Rabi model with a Stark term: lowest level of a sector

A doublet (σz = ±1, σ₊ = σ₋† = |↑⟩⟨↓|) couples to an untruncated oscillator a. In units of a's quantum,
H = a†a + 2.5σz + 0.25σz a†a + 0.6(a + a†)(σ₊ + σ₋).
Enclose the lowest energy E among the states that H connects to |0,↓⟩ (no quanta).

Bounds are rounded outwards (lower ones down, upper ones up). Gaps, misses and percentage errors come from the printed numbers.

aσ₊ annihilates |0,↓⟩, and a†σ₊ and a†σ₋ alternately generate |0,↓⟩, |1,↑⟩, |2,↓⟩, |3,↑⟩, |4,↓⟩, …. In this chain d(n) = ⟨n|H|n⟩ and β(n) = ⟨n−1|H|n⟩², counting sites from 0.
|2j,↓⟩: d(2j) = 2j − 2.5 − 0.25(2j) = 1.5j − 2.5, β(2j) = 0.36(2j).
|2j+1,↑⟩: d(2j+1) = (2j+1) + 2.5 + 0.25(2j+1) = 2.5j + 3.75, β(2j+1) = 0.36(2j+1).
Thus d = −2.5, 3.75, −1, 6.25, 0.5, 8.75, 2, 11.25, … and β = 0, 0.36, 0.72, 1.08, 1.44, 1.8, 2.16, 2.52, ….

For any weight q > 0, a link can lower the energy by at most qψ(n)² + (β/q)ψ(n−1)², by a completed square. So H ≥ diag R, with R(n) = d(n) − q(n) − β(n+1)/q(n+1) and q(0) = 0. The weights q(2j) = 0.1(2j) and q(2j+1) = 1.25(2j+1) give
R(2j) = 1.5j − 2.5 − 0.1(2j) − 0.288 = 1.3j − 2.788,
R(2j+1) = 2.5j + 3.75 − 1.25(2j+1) − 3.6 = −1.1.
So R = −2.788, −1.1, −1.488, −1.1, −0.188, … and E ≥ R(0) = −2.788.

Now keep sites 0 to 3 exact. For the tail, q(2j) = 0.625(2j) and q(2j+1) = 1.2(2j+1) give
R(2j) = 1.5j − 2.5 − 0.625(2j) − 0.3 = 0.25j − 2.8,
R(2j+1) = 2.5j + 3.75 − 1.2(2j+1) − 0.576 = 0.1j + 1.974.
Beyond site 3, R(n) ≥ R(4) = −2.3 ≥ x = −2.5621, so there the pivots of H − x, eliminated inwards by p(n) = d(n) − x − β(n+1)/p(n+1), are at least q(n). From q(4) = 2.5, rounding down:
p(3): 8.8121 − 1.44/2.5 → 8.2361
p(2): 1.5621 − 1.08/8.2361 → 1.4309
p(1): 6.3121 − 0.72/1.4309 → 5.8089
p(0): 0.0621 − 0.36/5.8089 → 0.0001
All are positive, so E ≥ −2.5621. The state ψ = (200, −21, 12, −1) has Σψ² = 40586 and Σdψ² = −100000 + 1653.75 − 144 + 6.25 = −98484, and the links subtract 2(4200√0.36 + 252√0.72 + 12√1.08) ≥ 5492.5, so ⟨H⟩ ≤ (−98484 − 5492.5)/40586 ≤ −2.5618.

The coupling lowers the level by S = d(0) − E ≈ 0.0620. Each row is a separate certificate, whose pivots keep more digits than the worked ones.
last site kept | lower (pivots) | upper (chain cut there) | gap/S | time
1 | −2.5628 | −2.5570 | 0.094 | 4 ms
2 | −2.5627 | −2.5615 | 0.019 | 3 ms
3 | −2.561976 | −2.561943 | 5.3e-4 | 5 ms
4 | −2.5619721 | −2.5619690 | 5.0e-5 | 3 ms
5 | −2.561970624 | −2.561970539 | 1.4e-6 | 3 ms

The bound −2.788 misses by 365% of S, of which 10% is ⟨R⟩ − R(0) and 90% the dropped squares. Uncertified, ⟨a†a⟩ ≈ 0.0181 and ⟨σz⟩ ≈ −0.979.

Second-order perturbation theory about site 0 gives −2.5 − 0.36/6.25 ≈ −2.557600, which is too high by 7.0% of S. Fourth order adds (0.36/6.25²)(0.36/6.25 − 0.72/1.5) ≈ −0.003893, and the sum, −2.561493, is too high by 0.77% of S. Without the odd links (rotating-wave approximation) the lowest level is the unpaired |0,↓⟩, at −2.5, which is too high by 100% of S.

With the couplings scaled by λ, new round weights, and the miss and S taken from each row's upper bound:
λ | bound from the least R | E | its miss/S
0.25 | −2.51800 | [−2.50362, −2.50361] | 399%
0.5 | −2.5720 | [−2.5147, −2.5146] | 393%
1.5 | −3.148 | [−2.656, −2.655] | 318%
2 | −3.652 | [−2.842, −2.841] | 238%
3 | −5.10 | [−4.06, −4.05] | 68%